Twelve spin-polarized fermions on Haldane's sphere at 2l = 26 with dipolar repulsion

N = 12 spin-polarized fermions share the 27 orbitals of one Landau level on a sphere, a finite shell with l = 13. That is the value 2l = (5/2) N − 4 of Jain's ν = 2/5 state. With n_m the number of pairs of angular momentum 2l − m (m odd), and Haldane's pseudopotentials V_m as coefficients,
H = 2.4299 n₁ + 0.3222 n₃ + 0.1499 n₅ + 0.0942 n₇ + 0.0682 n₉ + 0.0537 n₁₁ + 0.0448 n₁₃ + 0.0389 n₁₅ + 0.0348 n₁₇ + 0.0321 n₁₉ + 0.0302 n₂₁ + 0.029 n₂₃ + 0.0284 n₂₅.
These are the rounded values for 10/r³ in the n = 0 Landau level, with r the chord in magnetic lengths ℓ and radius √13. There is no neutralizing background. Bound the ground-state energy E.

Bounds are rounded outwards (lower ones down, upper ones up), and the certificate's constant down. Gaps come from the printed numbers.

The 13 numbers n_m ≥ 0 sum to 66. Spread evenly over the pair states they give 29.54, the mean energy of all 1.7×10⁷ states. The occupations 100001111100000001111100001 of the L_z orbitals give E ≤ 20.01. An unrestricted determinant (0.2 s) gives E ≤ 18.37. The best vector in 332,578 occupation states (35 s) gives E ≤ 14.55. Gaps to the best upper bound are given as shares of the 14.99 gained below that mean.

Minimizing ⟨H⟩ over mean n_m, under conditions that every state obeys, bounds E from below. The rank-k density multipole has the square G_k = 12 + 2 Σ R_k(m) n_m ≥ 0, where the 6j symbol in R_k(m) = 27(−1)^m{13 13 26−m; 13 13 k} makes it a polynomial in x = (26 − m)(27 − m)/364 − 1: R₁ = x, R₂ = (1092 x² + 3 x − 364)/725.
With G₁ alone, the minimum 5.07 has n₇ = 822/37 and n₉ ≈ 43.78, where R₁ ≈ 0.044, −0.159 and G₁ = 0. Dually, with rounded multipliers, every V_m ≥ 0.0885 + 0.1279 R₁, and Σ R_k n_m ≥ −6, so E ≥ 66·0.0885 − 6·0.1279 ≥ 5.07.
With G₁ and G₂ alone, the minimum 7.02 has n₅ ≈ 33.17, n₇ ≈ 17.06 and n₂₅ ≈ 15.77, where R₂ ≈ −0.392, −0.499, 0.984 and G₁ = G₂ = 0. Dually, again with rounded multipliers, every V_m ≥ 0.1335 + 0.2013 R₁ + 0.0966 R₂, so E ≥ 66·0.1335 − 6·0.2979 ≥ 7.02.
With G₁, …, G₃ alone, the minimum 9.02 has n₃ ≈ 14.05, n₅ ≈ 22.43, n₁₅ ≈ 25.36 and n₁₇ ≈ 4.16, where R₃ ≈ −0.433, −0.364, 0.314, 0.068 and G₁ = G₂ = G₃ = 0.
With G₁, …, G₄ alone, the minimum 9.44 has n₃ ≈ 18.54, n₅ ≈ 13.25, n₁₁ ≈ 5.02, n₁₃ ≈ 23.44 and n₂₅ ≈ 5.75, where R₄ ≈ −0.338, 0.111, 0.010, −0.285, 0.945 and G₁ = G₂ = G₃ = G₄ = 0.
Each row gives the bound, and the multipole that its minimum violates most, both from unrounded n_m.
conditions | E ≥ | gap | worst multipole | time
G_k, k ≤ 1 | 5.07 | 63% | G₂ = −51 | <1 ms
G_k, k ≤ 2 | 7.02 | 50% | G₃ = −45 | <1 ms
G_k, k ≤ 3 | 9.02 | 37% | G₄ = −17 | 1 ms
G_k, k ≤ 4 | 9.44 | 34% | G₁₁ = −11 | 1 ms
G_k, k ≤ 5 | 9.44 | 34% | G₁₁ = −11 | 2 ms
G_k, k ≤ 6 | 9.44 | 34% | G₁₁ = −11 | 2 ms
G_k, k ≤ 8 | 9.44 | 34% | G₁₁ = −11 | 2 ms
G_k, k ≤ 10 | 9.44 | 34% | G₁₁ = −11 | 3 ms
G_k, k ≤ 12 | 9.45 | 34% | G₁₄ = −11 | 6 ms
G_k, k ≤ 16 | 9.46 | 34% | G₂₂ = −0.024 | 10 ms
G_k, k ≤ 20 | 9.46 | 34% | G₂₂ = −0.024 | 20 ms
G_k, k ≤ 26 | 9.46 | 34% | all ≥ 0 | 20 ms

A rounded certificate for the full linear program subtracts
0.214 G₁ + 0.177 G₂ + 0.095 G₃ + 0.027 G₄ + 0.001 G₁₄ + 0.002 G₂₂
from H, leaving the constant −6.1920 and pair energies ≥ 0.2367. So E ≥ 66·0.2367 − 6.1920 ≥ 9.43. The best trial state's excess of 5.12 over that sits, by unrounded values, in n₁ (87%) and G₃ (5%), with the other 8% in smaller terms. The unrounded certificate, which isn't printed, proves the stronger 9.46.

For cubic O, O†O + OO† has no three-body part, so it constrains the n_m too. Its positivity for O = a†a†a† (T1: 35 blocks up to 5×5, 60 ms) gives 10.42 (gap 28%). Adding O = a†a†a (T2: 39 blocks up to 13×13, 0.2 s) gives 13.42 (gap 7.5%). In all, 13.42 ≤ E ≤ 14.55, with the lower bound from the run with T2, whose own certificate isn't printed.

The mean n_m for m ≤ 19 at each optimum, and the structure factor from all the unrounded n_m (uncertified):
m | x | spread evenly | linear program | + T1, T2 | best trial
1 | 0.79 | 9.59 | 0 | 2.00 | 2.60
3 | 0.52 | 8.84 | 18.83 | 16.50 | 15.23
5 | 0.27 | 8.09 | 12.44 | 8.24 | 8.04
7 | 0.04 | 7.33 | 0 | 3.98 | 5.27
9 | −0.16 | 6.58 | 0 | 5.92 | 6.70
11 | −0.34 | 5.83 | 10.90 | 8.37 | 7.33
13 | −0.50 | 5.08 | 13.22 | 6.90 | 6.06
15 | −0.64 | 4.32 | 4.77 | 4.69 | 4.42
17 | −0.75 | 3.57 | 0 | 2.53 | 3.31
19 | −0.85 | 2.82 | 0 | 1.91 | 2.74
G_k/12 for k = 1, …, 12, linear program: 0, 0, 0, 0, 0.40, 3.93, 0.70, 0.71, 0.88, 0.82, 0.002, 0.27.
+ T1, T2: 0.00, 0.07, 0.17, 0.34, 0.69, 2.14, 1.40, 0.92, 0.65, 0.46, 0.30, 0.21.
Best trial: 0.00, 0.06, 0.23, 0.39, 0.89, 1.67, 1.45, 0.91, 0.65, 0.46, 0.34, 0.30.

Adding ⟨H⟩ ≤ 14.55 and extremizing each quantity proves that every ground state has 1.99 ≤ ⟨n₁⟩ ≤ 2.70, 13.66 ≤ ⟨n₃⟩ ≤ 17.04, 11.15 ≤ ⟨G₆⟩ ≤ 30.62 and G₁ ≤ 1.60. As L(L + 1) = 182 G₁, its angular momentum is L ≤ 16, out of a possible 90.